A sum of squares for the transverse-field Ising model on a square with a triangular roof

Each site has a spin ½ with Pauli matrices X, Y, Z, and a string is a product of these. Enclose the lowest eigenvalue E₀ of
  H = −Z₁Z₂ − Z₁Z₄ − 2Z₁Z₅ − Z₂Z₃ − 2Z₂Z₅ − Z₃Z₄ − 2X₁ − 2X₂ − 3X₃ − 3X₄ − 2X₅

Bounds are rounded outwards (lower ones down, upper ones up). Unless stated otherwise, percentages come from the rounded numbers as printed.

Giving each term its own lowest eigenvalue, E₀ ≥ −20. The aim is to write the energy as a constant plus squares A†A, whose means cannot be negative. H is unchanged by the site permutation (1 2)(3 4). Average the ground state over the group that this generates, and write ≃ between operators that then have equal means. Then H ≃ −Z₁Z₂ − 2Z₁Z₄ − 4Z₁Z₅ − Z₃Z₄ − 4X₁ − 6X₃ − 2X₅. In A†A, two strings with real coefficients leave a cross term only if they commute, and a relative factor i reverses that. Take
  A₁ = 10 − 3Z₂Z₃ − 2Z₃Z₄ − 10X₃ − Z₁Z₃
    A₁² = 214 − 60Z₂Z₃ − 40Z₃Z₄ − 200X₃ − 20Z₁Z₃ + 12Z₂Z₄ + 6Z₁Z₂ + 4Z₁Z₄ ≃ 214 − 56Z₁Z₄ − 40Z₃Z₄ − 200X₃ − 8Z₁Z₃ + 6Z₁Z₂
  A₂ = 4 − 5X₁ − 2iY₁Z₂ − iY₁Z₄ − 2iZ₁Y₅
    A₂†A₂ = 50 − 40X₁ − 20Z₁Z₂ − 10Z₁Z₄ + 20Y₁Y₅ + 4Z₂Z₄ ≃ 50 − 40X₁ − 20Z₁Z₂ − 10Z₁Z₄ + 20Y₁Y₅ + 4Z₁Z₃
  A₃ = 2Z₂ − 2Z₅ − iY₂ + iY₅
    A₃†A₃ = 10 − 8Z₂Z₅ − 4X₂ − 4X₅ − 2Y₂Y₅ ≃ 10 − 8Z₁Z₅ − 4X₁ − 4X₅ − 2Y₁Y₅
Let W = A₁² + 2A₂†A₂ + 20A₃†A₃, and compare it with the energy term by term:
operator | coefficient in W | in 40H
Z₁Z₂ | 6 + 2·(−20) = −34 | −40
Z₁Z₄ | −56 + 2·(−10) = −76 | −80
Z₁Z₅ | 20·(−8) = −160 | −160
Z₃Z₄ | −40 | −40
X₁ | 2·(−40) + 20·(−4) = −160 | −160
X₃ | −200 | −240
X₅ | 20·(−4) = −80 | −80
Z₁Z₃ | −8 + 2·4 = 0 | 0
Y₁Y₅ | 2·20 + 20·(−2) = 0 | 0
1 | 214 + 2·50 + 20·10 = 514 | 0
So 40H ≃ W − 514 − 6Z₁Z₂ − 4Z₁Z₄ − 40X₃. As ⟨W⟩ ≥ 0 and no string's mean exceeds 1 in size, E₀ ≥ (−514 − 6 − 4 − 40)/40 = −141/10 = −14.1.

For an upper bound, take these blocks side by side (unnormalized, with Z = 1 on ↑):
  3|↑↑↑⟩ + |↑↑↓⟩ + |↑↓↑⟩ + |↑↓↓⟩ + |↓↑↑⟩ + |↓↑↓⟩ + |↓↓↑⟩ + 2|↓↓↓⟩ on sites 1, 2 and 5, with ⟨X₁⟩ = ⟨X₂⟩ = ⟨X₅⟩ = 14/19, ⟨Z₁⟩ = ⟨Z₂⟩ = 5/19, ⟨Z₁Z₂⟩ = ⟨Z₁Z₅⟩ = ⟨Z₂Z₅⟩ = 11/19
  4|↑↑⟩ + 3|↑↓⟩ + 3|↓↑⟩ + 3|↓↓⟩ on sites 3 and 4, with ⟨X₃⟩ = ⟨X₄⟩ = 42/43, ⟨Z₃⟩ = ⟨Z₄⟩ = ⟨Z₃Z₄⟩ = 7/43
A term's mean is the product of its parts' means in the blocks. This gives ⟨H⟩ = −11/19 − (5/19)·(7/43) − 2·(11/19) − (5/19)·(7/43) − 2·(11/19) − 7/43 − 2·(14/19) − 2·(14/19) − 3·(42/43) − 3·(42/43) − 2·(14/19) ≤ −13.4247.

Hence −14.1 ≤ E₀ ≤ −13.4247, a gap of 5.0% of the trial energy's depth below the spectrum's mean (at 0). Numerically (uncertified) E₀ ≈ −13.7694, so the upper bound has 51% of the slack. Of the unrounded lower bound's slack in the ground state, in shares rounded to add up, the squares in turn hold 18%, 13%, 10%, and the leftover terms 59%.